Exactly solvable pieces for the mixed-spin (1/2, 1) Heisenberg model on a 2/9-depleted triangular lattice, J = (1, 1, 1)

Spins 1/2 (A sites) and 1 (B sites) sit on an infinite triangular lattice with 2/9 of its sites removed. Its 2D cell has seven sites (A, B1 to B6), and B5(1,0) is B5 shifted by (1,0) cells. Each cell's 15 bonds form three symmetry classes:
class 1, J₁ = 1: B1–B5(1,0), B2–B6(−1,1), B3–B4(0,1) (making dimers)
class 2, J₂ = 1: A–B1, A–B2, A–B3, A–B4, A–B5, A–B6 (making six-arm stars)
class 3, J₃ = 1: B1–B3, B1–B6, B2–B3, B2–B5, B4–B5, B4–B6 (making hexagons)
H = Σ J Sᵢ·Sⱼ counts each bond once, with ħ = 1. Bound the ground-state energy per site, e.

Decimal bounds are rounded outwards (lower ones down, upper ones up). Gaps and percentages come from the printed numbers.

Let cₖ be the mean of ⟨S·S⟩ over class k. The classes have 3/7, 6/7 and 6/7 bonds per site, so e = (3/7)c₁ + (6/7)c₂ + (6/7)c₃. An operator inequality on a small piece, averaged over its symmetry copies, constrains c₁, c₂ and c₃ in any state. Minimizing e under such constraints gives a lower bound. A piece's sites are numbered as listed, and a sum of spins shares its letter with its quantum number.

Single bonds allow −2 ≤ c₁, c₃ ≤ 1 for spins 1 and 1 and −1 ≤ c₂ ≤ 1/2 for spins 1/2 and 1, so e ≥ −24/7, with the optimum c = (−2, −1, −2).

Stars.
(a) On the four-arm star {B1, A, B3, B6, B5(1,0)}, K = S₂+S₃+S₄+S₅ and T = S₁+K give S₁·K = (1/2)T(T+1) − (1/2)K(K+1) − 1, with minimum −9/2 at (K, T) = (7/2, 5/2) (next −7/2 at (5/2, 3/2), then −5/2 at (3/2, 1/2)). Its bonds 1–5 (class 1), 1–2 (class 2) and 1–3, 1–4 (class 3) give c₁ + c₂ + 2c₃ ≥ −9/2, which the last optimum's −7 violates.
(b) On the six-arm star {A, B1, B2, B3, B4, B5, B6}, K = S₂+…+S₇ and T = S₁+K give S₁·K = (1/2)T(T+1) − (1/2)K(K+1) − 3/8, with minimum −7/2 at (K, T) = (6, 11/2) (next −3 at (5, 9/2), then −5/2 at (4, 7/2)). Its six bonds of class 2 give 6c₂ ≥ −7/2, which the last optimum's −6 violates.
By (a) and (b), e = (3/7)(c₁ + c₂ + 2c₃) + (1/14)(6c₂) ≥ −27/14 − 1/4 = −61/28, now at c = (−23/12, −7/12, −1).

Simplices.
(c) On the triangle {A, B1, B3}, T = S₁+S₂+S₃ gives S₁·S₂ + S₁·S₃ + S₂·S₃ = (1/2)T(T+1) − 19/8, with minimum −2 at T = 1/2 (next −1/2 at 3/2, then 2 at 5/2). Its bonds 1–2, 1–3 (class 2) and 2–3 (class 3) give 2c₂ + c₃ ≥ −2, which the last optimum's −13/6 violates.
The new optimum also rests on a piece of an earlier kind.
(d) On the three-arm star {B1, A, B3, B5(1,0)}, K = S₂+S₃+S₄ and T = S₁+K give S₁·K = (1/2)T(T+1) − (1/2)K(K+1) − 1, with minimum −7/2 at (K, T) = (5/2, 3/2) (next −5/2 at (3/2, 1/2)). Its bonds 1–4 (class 1), 1–2 (class 2) and 1–3 (class 3) give c₁ + c₂ + c₃ ≥ −7/2, which the last optimum's −7/2 just meets.
By (d), (a) and (c), e = (3/14)(c₁ + c₂ + c₃) + (3/14)(c₁ + c₂ + 2c₃) + (3/14)(2c₂ + c₃) ≥ −3/4 − 27/28 − 3/7 = −15/7, now at c = (−2, −1/2, −1).

Complete multipartite pieces gain nothing, as c = (−2, −1/2, −1) still satisfies the one inequality kept for these pieces: 2c₂ + 2c₃ ≥ −9/2, from equal weights on the square {A, B1, B3, B6} (opposite corners first).

Pieces with weighted inner bonds.
(e) On the tailed triangle {B1, B5(1,0), A, B3}, K = S₃+S₄, L = S₂+K and T = S₁+L give 3S₁·L + 2S₃·S₄ = (3/2)T(T+1) − (3/2)L(L+1) + K(K+1) − 23/4, with minimum −19/2 at (K, L, T) = (1/2, 3/2, 1/2) and (3/2, 5/2, 3/2) (next −13/2 at (3/2, 3/2, 1/2)). Its bonds 1–2 (class 1), 1–3, 3–4 (class 2) and 1–4 (class 3), counted with their weights, give 3c₁ + 5c₂ + 3c₃ ≥ −19/2, which the last optimum's −23/2 violates.
(f) On the 5-site piece {B1, B5(1,0), A, B3, B6}, K = S₄+S₅, L = S₃+K, M = S₂+L and T = S₁+M give 5S₁·M + 2S₃·K = (5/2)T(T+1) − (5/2)M(M+1) + L(L+1) − K(K+1) − 23/4, with minimum −41/2 at (K, L, M, T) = (2, 3/2, 5/2, 3/2) and (2, 5/2, 7/2, 5/2) (next −33/2 at (1, 3/2, 5/2, 3/2)). Its bonds 1–2 (class 1), 1–3, 3–4, 3–5 (class 2) and 1–4, 1–5 (class 3), counted with their weights, give 5c₁ + 9c₂ + 10c₃ ≥ −41/2, which the last optimum's −49/2 violates.
(g) On the three-triangle windmill {A, B1, B6, B2, B3, B4, B5}, K = S₂+S₃, L = S₄+S₅, M = S₆+S₇, N = K+L+M and T = S₁+N give 4S₁·N + S₆·S₇ + S₄·S₅ + S₂·S₃ = 2T(T+1) − 2N(N+1) + (1/2)M(M+1) + (1/2)L(L+1) + (1/2)K(K+1) − 15/2, with minimum −11 at (K, L, M, N, T) = (1, 1, 1, 3, 5/2), (1, 1, 2, 4, 7/2), (1, 2, 2, 5, 9/2) and (2, 2, 2, 6, 11/2) (next −10), up to swapping like groups of sites. Its bonds 1–2, 1–3, 1–4, 1–5, 1–6, 1–7 (class 2) and 2–3, 4–5, 6–7 (class 3), counted with their weights, give 24c₂ + 3c₃ ≥ −11, which the last optimum's −15 violates.
By (e), (f) and (g), e = (3/826)(3c₁ + 5c₂ + 3c₃) + (69/826)(5c₁ + 9c₂ + 10c₃) + (3/826)(24c₂ + 3c₃) ≥ −57/1652 − 2829/1652 − 33/826 = −738/413, now at c = (−301/177, −41/118, −157/177).

Trial states give upper bounds.
Point the spins in a plane, with A at 0°, B1 at 95°, B2 at 95°, B3 at 265°, B4 at 95°, B5 at 265°, B6 at 265° in every cell. Then c₁ = cos 170°, c₂ = (1/2)cos 95° and c₃ = cos 170°, so e ≤ −1.3035.
Put B3, B5 and B6 down and A, B1, B2 and B4 up in every cell. Then 3 of 3, 3 of 6 and 6 of 6 bonds are antiparallel, so c = (−1, 0, −1) and e ≤ −9/7 < −1.2857.
On each antiparallel bond, with i up and j down, now apply exp(−2iθ SˣᵢSʸⱼ), and write s = sin θ, u = cos θ. These gates commute, and a partner of spin S shortens a site's mean spin by u^(2S). Summing 2S over a site's partners gives m = 6 (A, B1, B2, B4) and 7 (B3, B5, B6). With g = uᵐ⁻¹, a gated bond's ⟨S·S⟩ is multiplied by gᵢgⱼ + s(gᵢ + gⱼ), and any other's by u^(2S) for each partner that its ends don't share:
  c₁ = −u¹¹ − su⁵ − su⁶
  c₂ = (1/4)u⁴ − (1/4)u¹¹ − (1/4)su⁵ − (1/4)su⁶
  c₃ = −u¹¹ − su⁵ − su⁶
At s = 0.17, c ≈ (−1.1647, −0.0554, −1.1647) and e ≤ −1.5449.

Each row keeps the pieces above it, except in the last column. Gaps run from the exact fractions above to the −1.5449 of the gated state, relative to its magnitude.
pieces added | inequalities kept for these pieces (the strongest for each left side) | e ≥ | gap | e ≥ from these and single bonds
single bonds | 6 | −3.4286 | 122% | −3.4286
stars | 9 | −2.1786 | 41% | −2.1786
simplices | 1 | −2.1429 | 39% | −2.5715
complete multipartite pieces | 1 | −2.1429 | 39% | −2.7858
pieces with weighted inner bonds | 24 | −1.7870 | 16% | −1.7870
The last column also rests on:
  for simplices, e = (3/7)c₁ + (3/7)c₃ + (3/7)(2c₂ + c₃) ≥ −6/7 − 6/7 − 6/7 = −18/7
  for complete multipartite pieces, e = (3/7)c₁ + (3/7)(2c₂ + 2c₃) ≥ −6/7 − 27/14 = −39/14
Of the inequalities kept in all rows together, 27 aren't printed above, as no bound in the table needs them.

So −1.7870 ≤ e ≤ −1.5449. The gated state leaves slack 2.2348 in (e), 2.5309 in (f) and 6.1763 in (g). Multiplied by 3/826, 69/826 and 3/826, that is 3.4%, 87.3% and 9.3% of the gap of 0.2421. With e ≤ −1.5449, single bonds and the lettered inequalities force c₁ ≤ 0.396; c₂ ≥ −0.410; c₃ ≤ −0.393.

Varying J₂ alone also uses:
  c₁ + 2c₃ ≥ −4, from equal weights on the three-arm star {B1, B3, B6, B5(1,0)}
The bound is then a broken line:
J₂ | optimal c | e ≥
0 to 9/10 | (−2, −1/18, −1) | −12/7 − (1/21)J₂
9/10 to 2 | (−301/177, −41/118, −157/177) | −615/413 − (123/413)J₂